Two bosons in a one-dimensional trap with a point barrier

Two identical bosons A of mass 1 move on a continuous line, each in a harmonic trap with ħ = ω = 1, at whose centre sits a fixed point barrier B. Pairs repel by gδ(x − x′), with g(AA) = 0.5 and g(AB) = 3. E is the lowest level of odd parity.

Bounds are rounded outwards (lower ones down, upper ones up). Gaps come from the printed numbers.

In mass-scaled coordinates this is a plane oscillator, where a pair of reduced mass μ makes a δ line of strength γ = g√μ: 0.5√(1/2) = 0.35355 for AA and 3√1 = 3.0000 for AB. Each ordering fills a wedge of angle φ, with cos²φ = (1/2) × 1/1² = 1/2 (45.00°) for AAB and φ = 90° for ABA. Free levels are 2, 4, 4, 6, 6, 6, 8, 8, …, and hard cores on all three pairs give 1 + 180°/45.00° in AAB, so 2 ≤ E ≤ 5.

In the free state with (1, 0) quanta along and across AA, √π V = 0.35355 + 2 × 3.0000 × 1/2 ≈ 3.354, so first order estimates 2 + 3.354/√π = 3.892.

Weinstein weakens each line by letting it act on only n Hermite modes. With G their free resolvent, each negative eigenvalue of 1/γ + G(ε) is a level lifted above ε. Take ε = 2.91 and the mode x exp(−x²/2), which leaves 1.41 for the motion across. On one line G = Γ(−0.455)/2Γ(0.045) = −0.0826. Between lines whose directions differ by θ, √π G = Σⱼ C(2j, j) 4⁻ʲ cos²ʲ⁻¹θ (cos²θ − 2j sin²θ)/(2j + 2 − ε):
AA and AB, θ = 45.00°: √(1/2) × [−1/0.91 − (1/4)/1.09 − (9/32)/3.09 − (25/128)/5.09 − (245/2048)/7.09 + …], so the whole series gives G = −0.5939
AB and the other AB, θ = 180° − 90.00°: G = 0 at a right angle.
On AA and the normalized sum of the AB modes (whose coupling to AA gains √2), 1/γ + G = [[2.8284 − 0.0826, −0.8399], [−0.8399, 0.3333 − 0.0826 + 0]], with eigenvalues −0.0057 and 3.00. Of one free level under 2.91, none can stay, so E ≥ 2.91. At 2.96, [[2.792, −0.815], [−0.815, 0.297]] lifts zero of one, too few.

Rayleigh–Ritz with polynomials in each wedge's polar coordinates gives upper bounds. Gaps are relative to the shift from 2, about 0.939.
n | trial functions | lower | upper | gap | time
1 | 4 | 2.91 | 3.16 | 27% | 70 ms
2 | 12 | 2.9368 | 2.9393 | 0.27% | 80 ms
4 | 40 | 2.93843 | 2.93864 | 0.022% | 90 ms
8 | 84 | 2.938611 | 2.938640 | 0.0031% | 0.12 s
16 | 180 | 2.9386351 | 2.9386395 | 0.00047% | 0.22 s
32 | 288 | 2.93863876 | 2.93863949 | 7.8×10⁻⁵% | 0.66 s
So 2.93863876 ≤ E ≤ 2.93863949. Eight modes give 2.688 without AA (whose trial ⟨V⟩ is 0.224) and 2.174 without AB (whose trial ⟨V⟩ is 0.265).

The same methods enclose the other low levels of this symmetry.
level | free | bounds (lower at n = 8) | all cores hard
second | 4 | [4.623160, 4.623166] | 1 + 360°/90.00° ≈ 5.000 in ABA
third | 4 | [4.871106, 4.871202] | 3 + 180°/45.00° ≈ 7.000 in AAB
fourth | 6 | [6.553401, 6.553417] | 3 + 360°/90.00° ≈ 7.000 in ABA
fifth | 6 | [6.738085, 6.738107] | 5 + 180°/45.00° ≈ 9.000 in AAB
sixth | 6 | [6.82433, 6.82454] | 1 + 360°/45.00° ≈ 9.000 in AAB

Scaling all couplings:
g(AA), g(AB) | lower at n = 16 | upper
0.05, 0.3 | 2.1721271 | 2.1721272
0.25, 1.5 | 2.6251344 | 2.6251359
1, 6 | 3.3026325 | 3.3026411
5, 30 | 4.2887809 | 4.2887865